Free energy of the three-state Potts antiferromagnet in a field on the diamond lattice

The infinite diamond lattice has sites A and B in each cell (x,y,z). The bonds are A–B, A–B(−1,0,0), A–B(0,−1,0), A–B(0,0,−1) and their translates, where a bare letter means cell 0. Each site has a colour a, b or c. δᵢⱼ is 1 for equal colours, uᵢ is 1 for colour a, and both are otherwise 0. The Boltzmann weight has a factor (1/2)^δᵢⱼ for each bond and (4/3)^uᵢ for each site. Z sums these weights on a box of N sites with free boundaries. Bound p = lim (ln Z)/N, which is −βf per site.

Bounds are rounded outwards (lower ones down, upper ones up). Gaps and percentages come from the printed numbers, unless stated otherwise.

Give the states a, b, c independent probabilities (3/8, 5/16, 5/16) on every site. By Gibbs–Bogoliubov, p is at least any state's entropy plus its mean log weight, here 1.0948 + (43/64) ln(1/2) + (3/8) ln(4/3), so p ≥ 0.7369.

Order the sites by z, then y, then x, then letter, and write the weight as a product of one factor W per site, which depends on that site and on a few earlier ones, its shield. Summing over the last site turns its W into a number R(shield), and so on backwards, so each site multiplies Z by between min R and max R. Moving a positive factor from some sites in one W to their translates in another leaves p unchanged, and can make R more even. Each site is numbered 0, and its shield 1, 2, … is the first k of its list, but always includes those before the semicolon, with which it interacts.
A: B(−1,0,0), B(0,−1,0), B(0,0,−1); B(1,−1,0), B(0,1,−1), B(1,0,−1), B(1,1,−1), B(2,−1,0)
B: A; B(1,−1,0), B(0,1,−1), B(1,0,−1), B(−1,0,0), B(1,1,−1), B(2,−1,0), B(0,2,−1)
Shield states are listed up to exchanging b and c.

With nothing moved, only the sites that interact with site 0 matter.
A: W = (1/2)^(δ₀₁ + δ₀₂ + δ₀₃) · (4/3)^u₀, so R(aaa) = 1/6 + 2 = 13/6, R(aab) = R(aba) = R(baa) = 1/3 + 1/2 + 1 = 11/6, R(abb) = R(bab) = R(bba) = 2/3 + 1/4 + 1 = 23/12, R(abc) = R(bac) = R(bca) = 2/3 + 2×1/2 = 5/3, R(bbb) = 4/3 + 1/8 + 1 = 59/24, R(bbc) = R(bcb) = R(bcc) = 4/3 + 1/4 + 1/2 = 25/12.
B: W = (1/2)^δ₀₁ · (4/3)^u₀, so R(a) = 2/3 + 2 = 8/3, R(b) = 4/3 + 1/2 + 1 = 17/6.
Hence 5/3 × 8/3 ≤ e^(2p) ≤ 59/24 × 17/6, and 0.745 ≤ p ≤ 0.971.

At k = 1, move factors from 1 of A to 0 of B; 2 of A to 0 of B; 3 of A to 0 of B and 1 of B to 0 of A.
A: W = (1/2)^(δ₀₁ + δ₀₂ + δ₀₃) · (4/3)^u₀ · (25/24)^(u₁ + u₂ + u₃) · (23/24)^u₀, so R(aaa) = 0.181 + 2×1.130 = 2.441, R(aab) = R(aba) = R(baa) = 0.3466 + 0.5425 + 1.0851 ≈ 1.974, R(abb) = R(bab) = R(bba) = 0.666 + 0.260 + 1.042 = 1.968, R(abc) = R(bac) = R(bca) = 0.6655 + 2×0.5208 ≈ 1.707, R(bbb) = 1.278 + 0.125 + 1 = 2.403, R(bbc) = R(bcb) = R(bcc) = 1.278 + 0.250 + 0.500 = 2.028.
B: W = (1/2)^δ₀₁ · (4/3)^u₀ · (24/25)^(3u₀) · (24/23)^u₁, so R(a) = 0.61547 + 2×1.04348 ≈ 2.702, R(b) = 1.180 + 0.500 + 1 = 2.680.
Hence, rounding outwards, 1.707 × 2.679 ≤ e^(2p) ≤ 2.442 × 2.703, and 0.760 ≤ p ≤ 0.944.

At k = 2, move factors from 1,2 of A to 0,2 of B; 2 of A to 0 of B; 3 of A to 0 of B and 1 of B to 0 of A.
A: W = (1/2)^(δ₀₁ + δ₀₂ + δ₀₃) · (4/3)^u₀ · (11/13)^δ₁₂ · (15/14)^u₂ · (30/29)^u₃ · (17/18)^u₀, so R(aaa) = 0.1476 + 2×0.9379 ≈ 2.023, R(aab) = R(bba) = 1.645, R(aba) = 1.877, R(abb) = 1.880, R(abc) = 0.630 + 2×0.500 = 1.630, R(baa) = 2.011, R(bab) = 2.014, R(bac) = 1.746, R(bbb) = 2.017, R(bbc) = 1.700, R(bca) = 1.686, R(bcb) = R(bcc) = 2.009.
B: W = (1/2)^δ₀₁ · (4/3)^u₀ · (13/11)^δ₀₂ · (14/15)^u₀ · (29/30)^u₀ · (18/17)^u₁, so R(aa) = 0.7527 + 2×1.0588 ≈ 2.870, R(ab) = 0.637 + 1.251 + 1.059 = 2.947, R(ba) = 1.422 + 0.500 + 1 = 2.922, R(bb) = 1.203 + 0.591 + 1 = 2.794, R(bc) = 1.203 + 0.500 + 1.182 = 2.885.
Hence, rounding outwards, 1.629 × 2.793 ≤ e^(2p) ≤ 2.024 × 2.948, and 0.757 ≤ p ≤ 0.894.

At k = 4, move factors from 1,2 of A to 0,2 of B; 1,3 of A to 0,4 of B; 2,3 of A to 0,3 of B; 1 of A to 0 of B; 2 of A to 0 of B and 3 of A to 0 of B.
A: W = (1/2)^(δ₀₁ + δ₀₂ + δ₀₃) · (4/3)^u₀ · (9/10)^(δ₁₂ + δ₁₃ + δ₂₃) · (17/16)^(u₁ + u₂ + u₃). The 41 sums run from R(abca) = 0.7083 + 2×0.5313 ≈ 1.771 to R(aaaa) = 0.1457 + 2×0.8744 ≈ 1.895.
B: W = (1/2)^δ₀₁ · (4/3)^u₀ · (10/9)^(δ₀₂ + δ₀₃ + δ₀₄) · (16/17)^(3u₀). The 41 sums run from R(aaaa) = 0.762 + 2 = 2.762 to R(baaa) = 1.525 + 0.500 + 1 = 3.025.
Hence, rounding outwards, 1.770 × 2.762 ≤ e^(2p) ≤ 1.895 × 3.025, and 0.793 ≤ p ≤ 0.874.

Next, arbitrary moved factors are optimized for each side separately, the lower one by a local search. The upper bound is then the Markov entropy decomposition, which replaces the entropy per site by that of a site given its shield. Gaps are relative to Δ = p − 0.7324, the gain over uniformly random states, which is 0.104 at the midpoint of the best bounds.
k | shield states | p ≥ | p ≤ | gap/Δ | time
1 | 16 | 0.782 | 0.936 | 148% | 0.1 s
2 | 19 | 0.788 | 0.880 | 88% | 0.1 s
3 | 28 | 0.797 | 0.880 | 80% | 0.1 s
4 | 82 | 0.823 | 0.847 | 23% | 0.2 s
5 | 244 | 0.825 | 0.845 | 19% | 0.3 s
6 | 730 | 0.830 | 0.842 | 12% | 0.6 s
7 | 2,188 | 0.831 | 0.842 | 11% | 2 s
8 | 6,562 | 0.8313 | 0.8412 | 9.5% | 14 s

Adding B(1,−1,0) for A and B(1,0,−1) for B at k = 4 divides the gap by 3.5. The Bethe approximation, 0.8345, is not excluded by the bounds. At k = 5, the upper bound is 0.971 with nothing moved, 0.936 with one-site factors, 0.849 with pairs and 0.845 with triples, as with all factors. Leaving one site that doesn't interact with site 0 out of a k = 5 shield raises the unrounded upper bound by these shares of Δ: for A, B(1,−1,0) 2.7%, B(0,1,−1) 1.4%; for B, B(1,−1,0) 32%, B(0,1,−1) 31%, B(1,0,−1) 32%, B(−1,0,0) 0.87%.

The local distribution that attains the k = 8 upper bound has, uncertified, ⟨δᵢⱼ⟩ = 0.185 and ⟨uᵢ⟩ = 0.366, against 0.336 and 0.375 in the product state. With the weight (4/3)^(uᵢ) changed to w^(uᵢ), w = 1 gives p ≤ 0.7406 and w = 16/9 gives p ≤ 0.9513. As p is convex in ln w, with slope ⟨uᵢ⟩, chords to p ≥ 0.8313 prove 0.31 ≤ ⟨uᵢ⟩ ≤ 0.42, averaged over sites.